Six protons and seven neutrons in the 0f7/2 shell with a Gaussian force: bounds on the lowest T = 1/2 level

Six protons and seven neutrons occupy one j = 7/2 orbit, a finite basis of 16 states, as in the simplest model of ⁵³Fe on a ⁴⁰Ca core. In MeV,
H = −2 n₀ − 1.36 n₁ − 1.25 n₂ − 1.3 n₃ − 0.66 n₄ − 1.33 n₅ − 0.38 n₆ − 2.65 n₇,
where n_J counts the pairs of angular momentum J = 0, …, 7 (isospin 1 for even J, 0 for odd). The pair energies come, scaled and rounded, from an attraction ∝ exp(−r²/μ²) that acts only in even partial waves, with μ = 1.5 in units of the oscillator length. Bound E, the lowest of the 16 levels with isospin T = 1/2 and any total spin I.

Bounds are rounded outwards (lower ones down, upper ones up). Gaps and percentages come from the printed numbers.

⟨H⟩ depends only on the mean n_J ≥ 0, so minimizing it under any conditions that every state obeys bounds E from below. There are 13·12/2 = 78 pairs, so E ≥ 78·(−2.65) = −206.7. Written as a sum over pairs, T² fixes Y = n₀ + n₂ + n₄ + n₆ at T(T + 1)/2 + 3·13·11/8 = 54. These sum rules give −171.60, at n₀ = 54 and n₇ = 24.

The square of the rank-k multipole operator (k = 1, …, 7) can't be negative. Recoupled into pairs, it is G_k = 13 + 2 Σ R_k(J) n_J ≥ 0, with R_k(J) = −8(−1)^J{7/2 7/2 J; 7/2 7/2 k} (a 6j symbol). The isovector one (k ≥ 1) is G′_k = 39 + 2 (Σ_(J even) − 3 Σ_(J odd)) R_k(J) n_J ≥ 0. The three holes form pairs too. In a channel of w = 2J + 1 (singlet) or 3(2J + 1) (triplet) states, reordering the operators counts h_J = n_J + w(1 − 2·13/16) ≥ 0 of them, so n₀ ≥ 15/8, n₁ ≥ 15/8, n₂ ≥ 75/8, n₃ ≥ 35/8, n₄ ≥ 135/8, n₅ ≥ 55/8, n₆ ≥ 195/8 and n₇ ≥ 75/8. The SO(5) quasi-spin Casimir gives n₀ = [(13 − v)(9 − v)/4 + t(t + 1) − 3/4]/8 at seniority v and reduced isospin t. State counting allows (v, t) = (1, 1/2) and (3, 1/2), with n₀ = 3 and 15/8, so n₀ ≤ 3.

Of these 23 inequalities the minimum violates 15. Each step imposes the violated one that raises the bound most. Only the closest runners-up are named, and bounds come from the unrounded minima.
1. G₇ = 13 − (12870 n₀ − 10010 n₁ + 6006 n₂ − 2730 n₃ + 910 n₄ − 210 n₅ + 30 n₆ − 2 n₇)/6435 is −95.0 there. Imposing G₇ ≥ 0 gives E ≥ −103.25, at n₂ ≈ 6.78, n₄ ≈ 47.22 and n₇ = 24. In its place, G′₇ (which was −69) would give −122.60, n₆ ≥ 195/8 would give −132.12 and n₀ ≤ 3 would give −133.35.
2. G′₂ = 39 + (210 n₀ − 510 n₁ + 98 n₂ − 30 n₃ − 70 n₄ + 330 n₅ − 70 n₆ − 294 n₇)/105 is −53 there. Imposing G′₂ ≥ 0 gives E ≥ −93.64, at n₁ ≈ 18.45, n₂ ≈ 43.25, n₄ ≈ 10.75 and n₅ ≈ 5.55. In its place, n₅ ≥ 55/8 would give −94.34, n₃ ≥ 35/8 would give −98.72 and n₆ ≥ 195/8 would give −98.91.
3. Imposing n₆ ≥ 195/8 gives E ≥ −89.81, at n₁ ≈ 9.36, n₂ = 237/8, n₅ ≈ 6.07, n₆ = 195/8 and n₇ ≈ 8.57. In its place, G₆ (which was −34) would give −90.06.
4. G′₄ = 39 + (1386 n₀ − 1518 n₁ − 462 n₂ + 1818 n₃ + 154 n₄ − 1854 n₅ − 462 n₆ − 294 n₇)/693 is −37.4 there. Imposing G′₄ ≥ 0 gives E ≥ −88.18, at n₂ ≈ 12.42, n₃ ≈ 2.17, n₄ ≈ 17.20, n₅ ≈ 6.54, n₆ = 195/8 and n₇ ≈ 15.29. In its place, n₃ ≥ 35/8 would give −88.35.
5. G′₁ = 39 − (126 n₀ − 354 n₁ + 102 n₂ − 234 n₃ + 46 n₄ − 18 n₅ − 42 n₆ + 294 n₇)/63 is −38.8 there. Imposing G′₁ ≥ 0 gives E ≥ −87.71, at n₁ ≈ 3.295, n₂ ≈ 20.223, n₃ = 53/11, n₄ ≈ 9.402, n₅ ≈ 4.460, n₆ = 195/8 and n₇ ≈ 11.427. In its place, n₃ ≥ 35/8 would give −87.79.
6. G′₇ = 39 − (12870 n₀ + 30030 n₁ + 6006 n₂ + 8190 n₃ + 910 n₄ + 630 n₅ + 30 n₆ + 6 n₇)/6435 is −3.27 there. Imposing G′₇ ≥ 0 gives E ≥ −87.23, at n₁ ≈ 2.43, n₂ ≈ 19.19, n₃ = 470/77, n₄ ≈ 10.43, n₅ ≈ 3.90, n₆ = 195/8 and n₇ ≈ 11.57. In its place, n₄ ≥ 135/8 would give −87.46.
7. Imposing n₅ ≥ 55/8 gives E ≥ −86.65, at n₀ = 31/6, n₁ ≈ 3.58, n₂ ≈ 7.95, n₃ = 147/88, n₄ ≈ 11.37, n₅ = 55/8, n₆ ≈ 29.51 and n₇ ≈ 11.88. In its place, n₄ ≥ 135/8 would give −86.74.
8. Imposing n₃ ≥ 35/8 gives E ≥ −85.14, at n₀ ≈ 0.767, n₁ ≈ 2.24, n₂ ≈ 16.22, n₃ = 35/8, n₄ ≈ 12.64, n₅ = 55/8, n₆ = 195/8 and n₇ ≈ 10.51. In its place, G₃ (which was −17) would give −85.36.
9. Imposing n₄ ≥ 135/8 gives E ≥ −85.05, at n₀ ≈ 3.53, n₁ ≈ 1.98, n₂ ≈ 9.22, n₃ = 35/8, n₄ = 135/8, n₅ = 55/8, n₆ = 195/8 and n₇ ≈ 10.77. In its place, G₁ (which was −1.7) would give −85.10.
10. Imposing n₀ ≤ 3 gives E ≥ −84.68, at n₀ = 3, n₁ = 47/24, n₂ = 39/4, n₃ = 35/8, n₄ = 135/8, n₅ = 55/8, n₆ = 195/8 and n₇ = 259/24. In its place, n₂ ≥ 75/8 would give −84.95.
Now all 23 hold, and G₇, G′₂, G′₄ and G′₇ are no longer tight. The linear program's multipliers give a certificate, in which no term after the first is negative in this sector. Using Σ n_J = 78,
H = −2117/25 + (7/12) h₆ + (301/2400) G′₁ + (629/900) h₅ + (269/900) h₃ + (323/675) h₄ + (158/225) (3 − n₀) + (229/225) (Y − 54) ≥ −2117/25.
Leaving out one group at a time, the linear program falls to −86.67 without the hole pairs, to −84.95 without seniority and to −84.79 without the G′_k, and can spare the even-rank G_k or the odd-rank G_k.

Trial states in this sector bound E from above. The one of seniority 1, with n_J ≈ 3.00, 2.00, 9.44, 4.67, 17.00, 7.33, 24.56, 10.00, gives E ≤ −83.39. The best T = 1/2 vector in 22 determinants (20 ms), with n_J ≈ 2.75, 2.23, 9.93, 4.51, 16.92, 6.91, 24.39, 10.35, gives E ≤ −83.86. The best vector's excess of 0.82 MeV over −84.68 comes from the certificate's terms (multiplier times value in the unrounded state), led by (301/2400)·4.28 for G′₁ (65%), (158/225)·0.249 for (3 − n₀) (21%), (269/900)·0.139 for h₃ (5%), (629/900)·0.0392 for h₅ (3%) and (323/675)·0.0481 for h₄ (3%). The other 3% is rounding and smaller terms.

For O of the form a†a†a† (T1) or a†a†a (T2), the three-body terms of O†O + OO† ≥ 0 cancel, which leaves 37 matrix conditions on the n_J, of size ≤ 8. Step 10 violates four, above all T2 at rank 7/2 and isospin 1/2. That one implies −101 n₀ + 288 n₁ − 47 n₂ + 103 n₃ − 4 n₄ + 11 n₅ + 20 n₆ − 73 n₇ ≥ 0, where step 10 has −39, and this cut alone gives −84.55. With all 37, a minimum (uncertified) has n_J ≈ 3.00, 2.14, 9.75, 4.38, 16.88, 6.88, 24.38, 10.61.
conditions | E ≥ | gap | time
sum rules | −171.60 | 4546% | <1 ms
linear program | −84.68 | 42% | 3 ms
+ T1 | −84.68 | 42% | 30 ms
+ T2 | −84.45 | 31% | 70 ms
Gaps to the upper bound are shares of the 1.93 MeV of binding below −81.93, the mean energy of all T = 1/2 states. So −84.45 ≤ E ≤ −83.86 MeV, with the lower bound from the T2 row, whose own certificate isn't printed.

With six protons, other numbers of neutrons and the least isospin that each allows, the two lower bounds and the upper one are:
neutrons | levels | linear program | + T1, T2 | E ≤
5 | 82 | −63.80 | −62.96 | −61.99
6 | 30 | −74.75 | −74.18 | −74.01
7 | 16 | −84.68 | −84.45 | −83.86
8 | 4 | −95.72 | −95.72 | −95.71
The second difference E(6) + E(8) − 2E(7) is therefore between −2.18 and −0.82 MeV. So E(7) lies above the mean of its neighbours.